Ising tetrahedron of four spins with a uniform cavity mode

With Pauli matrices X, Y, Z, and no cut-off on the quanta, whose energy is the unit,
H = h + a†a + gV(a + a†), g = 0.5,
h = 0.5(X₁ + X₂ + X₃ + X₄) − 0.25(Z₁Z₂ + Z₁Z₃ + Z₁Z₄ + Z₂Z₃ + Z₂Z₄ + Z₃Z₄),
V = Z₁ + Z₂ + Z₃ + Z₄.
Enclose the lowest energy E.

Bounds are rounded outwards (lower ones down, upper ones up). Gaps come from the printed numbers.

h has the lowest level −2.307. With |A|² = A†A, dropping |a + gV|² leaves h − 0.25V² ≥ −5.736, where
V² = 4 + 2(Z₁Z₂ + Z₁Z₃ + Z₁Z₄ + Z₂Z₃ + Z₂Z₄ + Z₃Z₄).
The bound ignores the commutators
C = [h, V] = −i(Y₁ + Y₂ + Y₃ + Y₄),
D = [V, C] = −2(X₁ + X₂ + X₃ + X₄),
C†C = 4 + 2(Y₁Y₂ + Y₁Y₃ + Y₁Y₄ + Y₂Y₃ + Y₂Y₄ + Y₃Y₄).

Eigenstates have ⟨[H, Va]⟩ = ⟨(C − V)a − gV²⟩ = 0. Adding cg times this and its adjoint turns the square into |a + g(1 − c)V − gcC|², and leaves h − g²[(1 + c²)V² − c(1 − c)D + c²C†C]. Its lowest level, a lower bound on E for any c, is at least −5.728 at c = 0.02, −5.726 at 0.03, −5.724 at 0.05, −5.740 at 0.1 and −5.784 at 0.15 (near the best of eleven values tried, 10 ms in all). For c = 0.05 the operator is
h − 0.250625V² + 0.011875D − 0.000625C†C = −1.005 + 0.47625(X₁ + X₂ + X₃ + X₄) − 0.00125(Y₁Y₂ + Y₁Y₃ + Y₁Y₄ + Y₂Y₃ + Y₂Y₄ + Y₃Y₄) − 0.75125(Z₁Z₂ + Z₁Z₃ + Z₁Z₄ + Z₂Z₃ + Z₂Z₄ + Z₃Z₄).

The adiabatic bound works with the coordinate q = (a + a†)/2 instead. The zero-point energy of an oscillator of frequency κ gives a†a ≥ (1 − κ²)q² − (1 − κ)/2, and what is left can be minimized at each q. The lowest level of h + qV is concave in q, so it lies above its chords, and its slope is at most 4 in size. At q = 0, ±0.4, …, ±2.4 it is at least −2.308, −3.531, −5.019, −6.555, −8.112, −9.681, −11.258. With κ = 0.05 the worst piece is −1.836 − 3.9225q + 0.9975q² − 0.475, at q ≈ 1.966, so E ≥ −6.168. A finer and wider grid gives −6.167 at κ = 0.05, and a coherent state at q = 2 gives E ≤ −5.680.

Ritz gives −3.487 with 1 quantum, −4.261 with 2, −5.114 with 4, −5.633 with 8 and −5.6874943 with 16. From below, E ≥ x if every 16×16 pivot Fₙ = h + n − x − (n + 1)g²VFₙ₊₁⁻¹V is positive, where a completed square shows Fₙ ≥ n/2 for large n. With that and Ritz at 35 quanta, E is in [−5.6875027, −5.6875026] (60 ms). Relative to the shift from h's level (≈ 3.38) the gaps are 1.4% (square), 1.1% (commutator) and 14% (adiabatic).

uncertified means | h | V² | D | C†C
lowest level at c = 0 | −1.91 | 15.31 | 1.98 | 3.18
at c = 0.05 | −1.89 | 15.39 | 1.86 | 3.26
Ritz state, with ⟨a†a⟩ ≈ 3.9 | −1.82 | 15.57 | 1.50 | 3.97

As g varies, with the lower bounds on the left:
g | square | commutator (c) | adiabatic (κ) | E | coherent state
0.125 | −2.468 | −2.461 (0.15) | −2.635 (0.6) | [−2.435, −2.434] | −2.349
0.25 | −3.022 | −3.006 (0.1) | −3.334 (0.25) | [−2.942, −2.941] | −2.902
0.375 | −4.097 | −4.084 (0.05) | −4.489 (0.1) | [−4.029, −4.028] | −4.016
0.5 | −5.736 | −5.724 (0.05) | −6.167 (0.05) | [−5.688, −5.687] | −5.680
0.75 | −10.624 | −10.617 (0.02) | −11.093 (0.05) | [−10.598, −10.597] | −10.595
1 | −17.575 | −17.571 (0.01) | −18.058 (0) | [−17.558, −17.557] | −17.557